Which operators carry a lower bound: one Cl–O σ bond and three lone pairs of chlorine peroxide with its Cl1–O2–O3–Cl4 dihedral at 120°

Chlorine peroxide (Cl₂O₂, SMILES ClOOCl, with its heavy atoms numbered from the left), turned about its O2–O3 bond so that the dihedral Cl1–O2–O3–Cl4 is 120° (from 85°). Bond lengths in Å: O3–Cl4 1.74. We keep 8 electrons in 5 atom-centred combinations of RHF/6-31G orbitals, and freeze the other 42. They are 1 = s(Cl4), 2 = sp(O3→Cl4), 3 = p(Cl4→O3), 4 = p(O3), 5 = p(Cl4).

Let a_p and b_p remove an up and a down electron from orbital p, and E_pq = a_p†a_q + b_p†b_q. Then H = Σ h_pq E_pq + ½ Σ (pq|rs) (E_pq E_rs − δ_qr E_ps) is defined by these rounded integrals, with h_pq = h_qp and (pq|rs) = (qp|rs) = (rs|pq). Any others are set to zero. That can drop small repulsion integrals. With that and the rounding, this H is only a model of the active space. Energies are in millihartree.
h11 = −3878, h22 = −4018, h33 = −3587, h44 = −3621, h55 = −3316, h12 = −63, h13 = −351, h14 = −3, h15 = −1, h23 = −332, h24 = −6, h25 = −1, h34 = −3, h35 = 4, h45 = −7
(11|11) = 601, (11|22) = 296, (11|33) = 529, (11|44) = 260, (11|55) = 534, (22|22) = 924, (22|33) = 396, (22|44) = 754, (22|55) = 308, (33|33) = 576, (33|44) = 333, (33|55) = 490, (44|44) = 801, (44|55) = 271, (55|55) = 536
(12|12) = 3, (13|13) = 97, (15|15) = 114, (23|23) = 13, (24|24) = 58, (34|34) = 3, (35|35) = 36
(11|12) = 11, (11|13) = −26, (11|23) = 3, (11|35) = 2, (22|12) = −32, (22|13) = 74, (22|23) = 7, (22|24) = −2, (22|35) = −3, (33|12) = 8, (33|13) = 50, (33|23) = 24, (44|12) = −27, (44|13) = 56, (44|15) = 2, (44|23) = −4, (44|25) = 3, (55|12) = 6, (55|13) = 19, (55|23) = 10, (55|35) = 2
(12|13) = −7, (12|23) = 2, (13|23) = 18, (14|24) = −3, (15|25) = 2, (15|35) = 21, (24|34) = 3

E₀ is the lowest energy of this finite-basis H for 8 electrons with total spin 0. ⟨H⟩ is linear in the moments γ_pq = ⟨E_pq⟩ and Γ(pq|rs) = ⟨E_pq E_rs⟩ − δ_qr γ_ps, the spin-free one- and two-electron reduced density matrices (RDMs). As H is real, we can take the state to be real, with γ_pq = γ_qp and Γ(pq|rs) = Γ(rs|pq) = Γ(qp|sr). Minimizing ⟨H⟩ over all values of the moments that meet a chosen set of necessary conditions is a semidefinite program, and gives a lower bound (the variational 2-RDM method, or bootstrap).

Our operators are the excitations E_pq, the triplet excitations M_pq = √6 b_p†a_q, the singlet pairs S_pq = b_q a_p + b_p a_q, the triplet pairs T_pq = √6 a_q a_p, the hole pairs S† and T†, and c_p = √2 a_p and c†. The square roots only clear fractions. Averaging a state over all directions of its spin leaves γ and Γ unchanged, so we always do so, for trial states too. Then γ and Γ determine the averages of our operators' products. Normal ordering gives
⟨M_pq†M_rs⟩ = 3δ_pr γ_qs − Γ(qp|rs) − 2Γ(qs|rp)
⟨S_pq†S_rs⟩ = Γ(pr|qs) + Γ(ps|qr)
For holes, add 2δ_pq w_rs + 2δ_rs w_pq − δ_ps w_rq − δ_rq w_ps to each Γ(pq|rs), where w = δ − γ.

The N-representability conditions that we impose are:
- Sum rules, two for the number of electrons and one for the total spin: R = Σ γ_pp − 8, R_pq = Σ_r Γ(pq|rr) − 7γ_pq and V_pq = Σ_r Γ(pr|rq) + 2γ_pq are zero.
- Box bounds: 0 ≤ γ_pp ≤ 2, 0 ≤ Γ(pp|qq) ≤ 4, and any other γ is within ±1 and Γ within ±2.
- ⟨A†A⟩ ≥ 0 for each single operator A above.
- The square O†O has ⟨O†O⟩ ≥ 0 for every real combination O of the operators in a chosen basis, so that their moment matrix ⟨A†B⟩ is positive semidefinite. It has a block for each type of operator, and the constant 1 counts as type E. Complete blocks give the P (S, T), Q (S†, T†) and G (E, M) conditions. With only two holes, Q alone would already be exact.

This H is small enough to diagonalize, so we do that first. To make a trial state, we take the main kets of the exact lowest state, and optimize and round their amplitudes. This trial state, which we don't normalize, gives an upper bound. In its kets, pq creates the singlet pair a_p†b_q† + a_q†b_p†, and pp creates a_p†b_p†.
ψ = 50|11 23 44 55⟩ + 47|11 22 44 55⟩ + 28|11 33 44 55⟩ − 3|12 33 44 55⟩ − 3|22 33 44 55⟩ − 2|11 22 33 44⟩ − 2|13 22 44 55⟩
Its energy is U ≈ −18093.995, and its correlation energy, counted from the determinant of its most occupied natural orbitals, is 30. The orbitals hold 1.99, 1.18, 0.83, 2.00 and 2.00 electrons. By the gap we mean U minus the lower bound, and by a gain or loss a rise or fall of the lower bound. We also use E₀ to judge our progress and decide when to stop.

We start with all 111 operators in the basis. The bound is then −18094.481, and the gap is 0.486. Adding the T1 and T2 conditions as well, ⟨O†O + OO†⟩ ≥ 0 for every cubic O, would leave 0.486. The question is which of our operators the bound needs, if we let the gap grow to a limit of about 10. Choices are made before rounding, and ties or very near ties are broken arbitrarily. Gains, losses and computed bounds follow from the rounded gaps, so a very small gain or loss shows as zero. Moments, matrix entries, weights and other diagnostics are each rounded from unrounded values, so they can disagree in the last digits, or show as zero when small. Numbers are computed in floating point unless they are called proved. Proved bounds are rounded outwards, and the windows between them come from the printed numbers, as do percentages. By the minimizer we mean the optimal moments, taken near their analytic centre if they aren't unique.

Leaving aside the smallest blocks:
block | operators | gap without it | gap with no other block
E | 26 | 0.486 | 40.9
M | 25 | 0.486 | 39.9
S | 15 | 0.486 | 1481
S† | 15 | 6.60 | 452
T | 10 | 0.486 | 2261
T† | 10 | 0.486 | 2110

The dual solution is a certificate: it writes ⟨H⟩ as the bound plus nonnegative terms, such as weighted squares. A term's slack is its value in ψ, so the slacks add up to the gap and show where the bound, or ψ, falls short. In a tight certificate, an operator's square can therefore have a large weight only if the operator nearly annihilates ψ. A certificate's split into squares isn't unique, so squares that we quote in different places can come from different splits.

These are some of the certificate's main squares:
weight | operator | slack
249 | S11† + 0.17 S55† + 0.15 S12† + 0.12 S33† + … | 0.02
175 | S22† + 0.58 S23† + 0.09 S44† + 0.03 S12† + … | 0.002
64 | E12 − 0.19 E11 + 0.17 E22 + 0.16 E32 + … | 0.01
42 | M11 + 0.16 M44 + 0.16 M33 + 0.16 M21 + … | 0.003
41 | M12 + 0.16 M22 + 0.14 M32 − 0.13 M13 + … | 0.01
20 | M23 + 0.65 M33 − 0.17 M21 + 0.15 M44 + … | 0.01
19 | E33 − E22 + 0.94 E23 − 0.57 E32 + … | 0.01
16 | M32 + 0.69 M22 − 0.25 M33 − 0.17 M44 + … | 0.01
9.4 | M44 + 0.41 M22 + 0.41 M33 − 0.08 M21 + … | 0.003
To see why S11† and S33† go together, note that S11†|22 33 44 55⟩ = S33†|11 22 44 55⟩. These kets have amplitudes −3 and 47 in ψ, so they cancel in S11† + 0.064 S33†. Its square averages to less than 0.000001 in ψ, against 0.0045 for S11† alone.
The operator S22† + 0.8 S23† puts an electron into the bonding combination of sp(O3→Cl4) and p(Cl4→O3), φ2 + 0.8φ3 (where φ_p is orbital p), which already holds 1.95 electrons. So its square averages to only 0.072 in ψ, against 0.39 for S22† alone.
Since E12 puts an electron into the nearly full s(Cl4), it nearly annihilates ψ, and its square averages to only 0.0077 there.

Losses from leaving out sum rules instead: the R_pp → 0.000; the other R_pq → 0.000; the spin rules → 0.000; all but R → 0.026.

We first remove the whole of blocks E, S, T, T†, c and c†, which leaves a gap of 0.487. We then try removing each operator in turn, and drop M45, M54, M55, S14†, S15†, S25†, S34†, S35† and S45†, which add little. That leaves a gap of 0.497. From here we remove one operator at a time. Removing an operator is like adding an infinite ε to its diagonal entry in the moment matrix. As ε grows, the bound falls at the rate Z, the operator's diagonal entry in the certificate's Gram matrix. But Z shrinks as other operators take over, at first over the range r = −Z/(dZ/dε). So Zr is a rough guide to the loss. It is usually too low, and far too low if the others can't take over fully. One extra solve gives Z and r for every operator, from the interior-point solver's Hessian on the central path at a barrier weight of gap/200. The first time, we try every removal by solving again. After that we try the four with the least Zr, five at random, and those that lost least when last tried. We take the one that loses least, and the tables show it with a random sample of the others that we tried.

Next we remove these, with the gap after each: M24 → 0.511; M42 → 0.515.

With 29 operators left, the gap is 0.515. We try 12 removals, and show 6.
operator | Z | r | Zr | loss
M11 | 91 | 0.00040 | 0.036 | 20.27
M22 | 46 | 0.0019 | 0.087 | 15.23
M25 | 0.74 | 0.041 | 0.030 | 0.059
M35 | 0.44 | 0.057 | 0.025 | 0.059
M43 | 20 | 0.0037 | 0.074 | 0.190
S12† | 84 | 0.00019 | 0.016 | 12.03
We remove M25, which moves an electron from p(Cl4) to sp(O3→Cl4) and flips its spin.
The new minimizer has γ45 = 0.004 (0.000 in ψ; coefficient −14 in ⟨H⟩, counting every term with this moment) and Γ(14|51) = −0.007 (0.000 in ψ; coefficient 0 in ⟨H⟩). For A = M15, B = M14, C = M25 and D = M35,
⟨A†A⟩ = 3γ55 − 2Γ(11|55) − Γ(15|51) = 0.0172
⟨A†B⟩ = 3γ45 − 2Γ(11|45) − Γ(14|51) = 0.0107, ⟨B†B⟩ = 3γ44 − 2Γ(11|44) − Γ(14|41) = 0.0171
⟨A†C⟩ = −2Γ(12|55) − Γ(15|52) = −0.0032, ⟨B†C⟩ = −2Γ(12|54) − Γ(14|52) = −0.0012, ⟨C†C⟩ = 3γ55 − 2Γ(22|55) − Γ(25|52) = 2.457
⟨A†D⟩ = −2Γ(13|55) − Γ(15|53) = −0.0613, ⟨B†D⟩ = −2Γ(13|54) − Γ(14|53) = 0.0003, ⟨C†D⟩ = −2Γ(23|55) − Γ(25|53) = −2.801, ⟨D†D⟩ = 3γ55 − 2Γ(33|55) − Γ(35|53) = 3.516
So O = A − 0.6B + 0.22C + 0.2D has ⟨O†O⟩ = −0.0021, against 0.0094 in ψ.

With 28 operators left, the gap is 0.574. We try 11 removals, and show 7.
operator | Z | r | Zr | loss
M31 | 7.5 | 0.026 | 0.20 | 1.964
M34 | 0.029 | 2.3 | 0.067 | 0.140
M35 | 0.025 | 2.1 | 0.053 | 0.109
S11† | 138 | 0.00047 | 0.065 | 1.771
S12† | 105 | 0.00030 | 0.032 | 12.08
S13† | 305 | 0.00066 | 0.20 | 0.343
S24† | 142 | 0.00033 | 0.047 | 7.97
We remove M35, which moves an electron from p(Cl4) to p(Cl4→O3) and flips its spin.
The new minimizer has Γ(25|35) = 0.033 (0.025 in ψ; coefficient 0 in ⟨H⟩). For A = M52, B = M53 and C = M35,
⟨A†A⟩ = 3γ22 − 2Γ(22|55) − Γ(25|52) = 0.0054
⟨A†B⟩ = 3γ23 − 2Γ(23|55) − Γ(25|53) = 0.0040, ⟨B†B⟩ = 3γ33 − 2Γ(33|55) − Γ(35|53) = 0.006
⟨A†C⟩ = −3Γ(25|35) = −0.098, ⟨B†C⟩ = −3Γ(35|35) = 0.092, ⟨C†C⟩ = 3γ55 − 2Γ(33|55) − Γ(35|53) = 3.52
So O = A − 0.9B + 0.05C has ⟨O†O⟩ = −0.0062, against 0.00042 in ψ.

With 27 operators left, the gap is 0.683. We try 12 removals, and show 5.
operator | Z | r | Zr | loss
M12 | 78 | 0.0011 | 0.086 | 24.62
M34 | 0.028 | 2.4 | 0.067 | 0.139
M43 | 25 | 0.010 | 0.25 | 0.878
S12† | 100 | 0.00045 | 0.045 | 12.20
S13† | 302 | 0.00091 | 0.27 | 0.608
We remove M34, which moves an electron from p(O3) to p(Cl4→O3) and flips its spin.
The new minimizer has Γ(13|43) = −0.027 (0.000 in ψ; coefficient 0 in ⟨H⟩) and Γ(34|34) = −0.027 (0.000 in ψ; coefficient 3 in ⟨H⟩). For A = M43, B = M12, C = M31 and D = M34,
⟨A†A⟩ = 3γ33 − 2Γ(33|44) − Γ(34|43) = 0.0051
⟨A†B⟩ = −Γ(12|34) − 2Γ(14|32) = 0, ⟨B†B⟩ = 3γ22 − 2Γ(11|22) − Γ(12|21) = 0.0099
⟨A†C⟩ = −3Γ(13|43) = 0.080, ⟨B†C⟩ = −3Γ(12|13) = −0.119, ⟨C†C⟩ = 3γ11 − 2Γ(11|33) − Γ(13|31) = 3.51
⟨A†D⟩ = −3Γ(34|34) = 0.081, ⟨B†D⟩ = −Γ(12|43) − 2Γ(13|42) = −0.083, ⟨C†D⟩ = 3γ14 − Γ(13|34) − 2Γ(14|33) = 0.00, ⟨D†D⟩ = 3γ44 − 2Γ(33|44) − Γ(34|43) = 3.51
So O = A − 0.8B − 0.05C − 0.04D has ⟨O†O⟩ = −0.0035, against 0.012 in ψ.

With 26 operators left, the gap is 0.822. We try 12 removals, and show 6.
operator | Z | r | Zr | loss
M12 | 83 | 0.0023 | 0.19 | 37.4
M14 | 7.6 | 0.014 | 0.11 | 32.8
M31 | 6.7 | 0.060 | 0.40 | 21.18
M43 | 21 | 0.021 | 0.44 | 0.739
M51 | 25 | 0.039 | 1.0 | 164.5
S11† | 99 | 0.0012 | 0.12 | 2.25
We remove M43, which moves an electron from p(Cl4→O3) to p(O3) and flips its spin. That makes M33 matter more: its loss rises from 29.3 to 60.2.
The new minimizer has Γ(13|44) = −0.072 (0.03 in ψ; coefficient 112 in ⟨H⟩), Γ(33|44) = 1.73 (1.65 in ψ), γ11 = 1.995, γ13 = 0.010, γ33 = 0.870, Γ(11|44) = 3.97, Γ(14|41) = −1.99, Γ(14|43) = 0.04 and Γ(34|43) = −0.86. For O = M41 − M43,
⟨O†O⟩ = [3γ11 − 2Γ(11|44) − Γ(14|41)] + [3γ33 − 2Γ(33|44) − Γ(34|43)] − 2[3γ13 − 2Γ(13|44) − Γ(14|43)] = 0.04 + 0.01 − 0.27 = −0.22, against 0 in ψ.

With 25 operators left, the gap is 1.561. We try 13 removals, and show 8.
operator | Z | r | Zr | loss
M31 | 7.0 | 0.35 | 2.5 | 25.32
M41 | 14 | 0.20 | 2.8 | 41.5
M44 | 17 | 0.24 | 4.1 | 244.0
M51 | 46 | 0.61 | 28 | 351
S11† | 144 | 0.010 | 1.4 | 3.80
S12† | 58 | 0.0064 | 0.37 | 12.50
S13† | 377 | 0.018 | 6.8 | 2.52
S55† | 44 | 0.41 | 18 | 71.8
We remove S13†, which puts a singlet pair into s(Cl4) and p(Cl4→O3). That makes M21 matter more: its loss rises from 33.6 to 53.8.
The new minimizer has γ33 = 1.03 (0.83 in ψ) and Γ(13|31) = −1.02 (−0.82 in ψ; coefficient 97 in ⟨H⟩). For A = S13†, B = S23† and C = S33†,
⟨A†A⟩ = 2 − γ11 − γ33 + Γ(11|33) + Γ(13|31) = 0
⟨A†B⟩ = −γ12 + Γ(12|33) + Γ(13|32) = −0.076, ⟨B†B⟩ = 2 − γ22 − γ33 + Γ(22|33) + Γ(23|32) = 1.00
⟨A†C⟩ = −2γ13 + 2Γ(13|33) = 0.022, ⟨B†C⟩ = −2γ23 + 2Γ(23|33) = −0.90, ⟨C†C⟩ = 4 − 4γ33 + 2Γ(33|33) = 0.88
So O = A + 0.4B + 0.4C has ⟨O†O⟩ = −0.030, against 0.0003 in ψ.

Every removal that we try now would take the gap past our limit, so we stop. A check of all the removals shows that the cheapest, of S24†, would raise it to 11.86. We end with these 24 operators, for which the bound is −18098.08 and the gap is 4.08:
Block M: all but M24, M25, M34, M35, M42, M43, M45, M54 and M55
Block S†: S11†, S12†, S22†, S23†, S24†, S33†, S44†, S55†

Losses don't add. Two operators that can stand in for each other lose more together than the sum, and two that need each other lose less. We try a random 40 of the 208 pairs that share an orbital or a block. These are the three that lose most relative to the sum, the two that lose least, and two more at random:
A | B | without A | without B | without both
M14 | S12† | 41.0 | 15.12 | 55.0
M31 | M32 | 45.3 | 53.9 | 238.9
M31 | S11† | 45.3 | 11.68 | 247.3
M31 | S23† | 45.3 | 40.4 | 156.3
M33 | M44 | 254.0 | 242.4 | 274.2
M41 | S44† | 41.0 | 145.8 | 186.7
S22† | S44† | 197.5 | 145.8 | 227.5

For comparison, a greedy search upwards from an empty basis picks these, with the gap after each: M11 and M31 → 2047; M13 → 1860; E15, E51 and E53 → 1498; M21 → 1369; M23 → 1227; M12 → 978; M55 → 832; M33 → 708; M32 → 616; E52 → 533; E35 → 429; S22† and S44† → 313; M22 → 269.4; S23† → 216.9; T15† and T25† → 151.3; T35† → 130.8; E44 → 111.6; E55 → 97.6; E22 → 85.3.

The sum-of-squares certificate for the conditions that we chose, rounded to rational numbers and verified in exact arithmetic, proves E₀ ≥ −18098.08. These are some of its main squares:
weight | operator | slack
190 | S11† + 0.57 S12† + 0.2 S33† + 0.14 S23† + … | 0.23
177 | S22† + 0.29 S23† − 0.26 S33† + 0.04 S12† + … | 0.11
142 | M13 + 0.27 M22 + 0.2 M33 + 0.18 M44 + … | 0.20
100 | M11 + 0.35 M21 + 0.29 M31 + 0.21 M32 + … | 0.38
74 | M32 − 0.7 M33 + 0.44 M22 − 0.38 M23 + … | 0.23
20 | M12 − 0.58 M41 + 0.23 M15 + 0.15 M53 + … | 0.10
The operator S33† + 1.2 S23† puts an electron into the bonding combination of p(Cl4→O3) and sp(O3→Cl4), φ3 + 1.2φ2, which already holds 1.95 electrons. So its square averages to only 0.084 in ψ, against 1.1 for S33† alone.

With the trial state, we have proved −18098.08 ≤ E₀ ≤ −18093.99, a window of 4.09, or 14% of ψ's correlation energy. Our earlier diagonalization gave E₀ ≈ −18094.48, so the lower bound is off by 3.60 and the upper by 0.49.